Quantum Max Cut on a graph with 9 vertices and 16 edges, with weights

On 9 qubits, hᵢⱼ = (1 − SWAPᵢⱼ)/2 projects on a singlet. Bound the top eigenvalue λ of Σ w hᵢⱼ over the 16 edges:
w = 2 on 1–5, 2–5, 3–5, 4–5, 5–6, 5–7, 5–8, 5–9
w = 1 on 1–2, 1–4, 2–3, 3–4, 6–7, 6–9, 7–8, 8–9

Bounds are rounded outwards (lower ones down, upper ones up). Percentages come from the printed bounds, and the share of λ that the matching achieves is rounded down.

Any state's score bounds λ from below. A maximum cut, {1,2,3,4,6,7,8,9} | {5}, misses 1–2, 1–4, 2–3, 3–4, 6–7, 6–9, 7–8, 8–9, and scores 16/2 as a product state. Singlets on the matching 1–2, 3–5, 6–9, 7–8 leave 1/4 on the other edges, and score 5 + 19/4 = 9.75.

From above, a star of d edges has Σh ≤ (d+1)/2, so the positive parts of 2⟨h⟩ − 1 form a fractional matching. Its dual, yᵢ + yⱼ ≥ w with y = 3/2 on {5} and 1/2 on {1,2,3,4,6,7,8,9}, gives λ ≤ (24 + 5.5)/2 = 14.75.

Squares of Hermitian operators are nonnegative, and expand by h² = h and {hᵢⱼ, hᵢₖ} = (hᵢⱼ + hᵢₖ − hⱼₖ)/2. Images are under the 128 symmetries generated by (2 4), (7 9), (6 7)(8 9), (1 2)(3 4) and (1 6)(2 7)(3 8)(4 9).
  (3 − 2(h₁₂ + h₁₅ + h₂₅))² = 9 − 6(h₁₂ + h₁₅ + h₂₅), weight 1, 8 images
The weighted sum is ≥ 0, with constant 8×9 = 72. Each coefficient of −h should reach 6w:
  8 edges like 1–2: 6
  8 edges like 1–5: 2×6 = 12
So λ ≤ 72/6 = 12.

Diagonalization certifies 10.9999 ≤ λ ≤ 11.0001. Measured from the lower end, the stars are 34% off and these squares 9.1%. At level k of a hierarchy, a semidefinite program finds the best sum of squares of degree-k polynomials in Paulis or swaps:
  Pauli level 1 (4 moments): λ ≤ 15.0001, 36% off
  swap level 1 (20 moments): λ ≤ 11.3854, 3.5% off
  Pauli level 2 (20 moments): λ ≤ 11.2308, 2.1% off
  swap level 1 plus products of two edges (34 moments, 0.1 s): λ ≤ 11.0336, 0.31% off

Uncertified ⟨h⟩ at swap level 1 (in brackets, one of several top eigenstates, symmetrized), for one edge of each symmetry class: 0.62 (0.62) on 1–2, 0.40 (0.38) on 1–5. The relaxation puts 4.093 on the 10 pairs within {1…5}, where a total spin ≥ 1/2 allows (5 − 1)(5 + 3)/8 = 4. That constraint with its symmetry images gives 11.3334, closing 13% of the gap. Summed before rounding, the relaxation puts 4.093 on 1–2, 1–4, 1–5, 2–3, 2–5, 3–4, 3–5, 4–5 (unweighted), whose top eigenvalue is ≈ 4.000. That constraint with its symmetry images gives 11.3334, closing 13% of the gap.

Total spin 9/2 scores 0. For each lower total spin S, the top eigenvalue, and its bound from swap level 1 with ⟨hS²⟩ = S(S+1)⟨h⟩ imposed:
  S = 7/2, irrep [8,1], dimension 9 − 1 = 8: 9; bound 9.001
  S = 5/2, irrep [7,2], dimension 36 − 9 = 27: 10; bound 10.236
  S = 3/2, irrep [6,3], dimension 84 − 36 = 48: 11; bound 11.201
  S = 1/2, irrep [5,4], dimension 126 − 84 = 42: 11; bound 11.228
Only S = 1/2 and 3/2 have bounds reaching λ.

By the printed squares alone, the matching achieves 9.75/12 ≥ 81.2% of λ.